Spin-polarized electrons in the n = 1 Landau level at ν = 1/4 with finite-thickness Coulomb repulsion: bounds in the thermodynamic limit

Spin-polarized electrons are restricted to the n = 1 Landau level of the infinite plane, at filling ν = 1/4. In units of the magnetic length ℓ and e²/ℓ, the potential's Fourier transform is 2πf(q)/q with f = (8 + 18 q + 12 q²)/[8(1 + 2 q)³], the level's form factor is F(q) exp(−q²/4) with F = 1 − (1/2) q², and a uniform background cancels the q = 0 term. Bound e, the least energy per particle of a translation-invariant state.

Bounds are rounded outwards (lower ones down, upper ones up). Gaps come from the printed numbers.

A full level has the exchange energy −X, with X = ½∫ f F² exp(−q²/2) dq ≈ 0.160212 (rounded up), and uniform Hartree–Fock has e₀ = −νX ≈ −0.04005. Fourier components b_G of the local filling add Σ b_G² U(G)/(2ν), where U is the direct minus the exchange potential. These periodic states (the crystals are triangular), averaged over translations, bound e from above. Each shows its first shells with |b_G| > 0.002, with U at the unrounded G, and r collects the other shells and the rounding.
Stripes of wave number 1.1, G ≈ 1.10, 2.20, 3.30: e₀ + 2·[2·0.225²·(−0.273) + 2·0.159²·(−0.250) + 2·0.075²·(−0.218) + r] ≤ −0.129, with r ≈ −0.002.
Electron crystal, G ≈ 1.35, 2.33, 2.69: e₀ + 2·[6·0.159²·(−0.277) + 6·0.064²·(−0.247) + 6·0.041²·(−0.237) + r] ≤ −0.14140, with r ≈ −0.0002.
Two-electron bubbles, G ≈ 0.95, 1.65, 1.90: e₀ + 2·[6·0.154²·(−0.255) + 6·0.041²·(−0.267) + 6·0.009²·(−0.258) + r] ≤ −0.133, with r ≈ −0.0078.
Three-electron bubbles, G ≈ 0.78, 1.35, 1.56: e₀ + 2·[6·0.153²·(−0.198) + 6·0.037²·(−0.277) + 6·0.005²·(−0.270) + r] ≤ −0.117, with r ≈ −0.0086.

The pair projector on relative angular momentum m has the Fourier transform 4π L_m(q²) exp(−q²/2), with Laguerre's L_m. A positive-definite interaction costs at least its Hartree energy less its self-energy, which for that projector is ν − (−1)^m per particle. Pairs with even m don't occur, so their energies can be changed freely, and the others can be lowered. So add any pair energies w_m with w_m ≤ 0 for odd m and P(q) = f F² + 2q Σ w_m L_m(q²) ≥ 0 for q ≥ 0. Then e ≥ −X − (3/4) Σ_even w_m + (5/4) Σ_odd w_m.
With w₀, …, w₄ = −0.0107, −0.0021, −0.0079, −0.0021, 0, Σ w_m L_m(x) = −0.0228 + 0.0242 x − 0.0142 x²/2! + 0.0021 x³/3!, at x = q². An exact root count shows P ≥ 0, with local minima of 0 at q ≈ 1.41 and 0.00012 at q ≈ 2.85. So e ≥ −0.160212 + (−3/4)·(−0.0186) + (5/4)·(−0.0042) ≥ −0.15152.

The table gives nearly the best such bound, with w_m to six places, as more m are used. It also describes the dual optimum (uncertified): the rings where P = 0, which carry all its structure factor, and its pairs per particle in each channel, which would be 1/2 without correlations.
m ≤ | e ≥ | gap | first rings, q | pairs, m = 1, 3, … | time
0 | −0.16022 | 19% | – | – | 40 ms
2 | −0.16022 | 19% | – | – | 0.1 s
4 | −0.15152 | 10% | 1.41, 2.83 | 0, 0 | 0.3 s
6 | −0.15057 | 9.0% | 1.37, 2.57, 3.94 | 0, 0, 3×10⁻⁵ | 0.3 s
8 | −0.15057 | 9.0% | 1.37, 2.57, 3.94 | 0, 0, 1×10⁻⁵, 3.66 | 0.2 s
12 | −0.15046 | 8.9% | 1.36, 2.50, 3.27 | 0, 0, 0.17, 3.01 | 0.3 s
20 | −0.15034 | 8.8% | 1.35, 2.28, 2.68 | 0, 0, 0.30, 2.63 | 0.4 s
32 | −0.15034 | 8.8% | 1.35, 2.20, 2.59 | 0, 0, 0.32, 2.58 | 1 s
So −0.15034 ≤ e ≤ −0.14140, with the lower bound from the row m ≤ 20, whose own certificate isn't printed. Gaps are shares of e₀ − (−0.14140) = 0.10135, and include the trial state's error.

Other fillings, with m ≤ 20:
ν | e ≥ | e ≤ | best state tried
1/6 | −0.14344 | −0.13747 | electron crystal
1/3 | −0.15257 | −0.14227 | electron crystal
2/5 | −0.15380 | −0.14378 | two-electron bubbles
1/2 | −0.15538 | −0.14574 | two-electron bubbles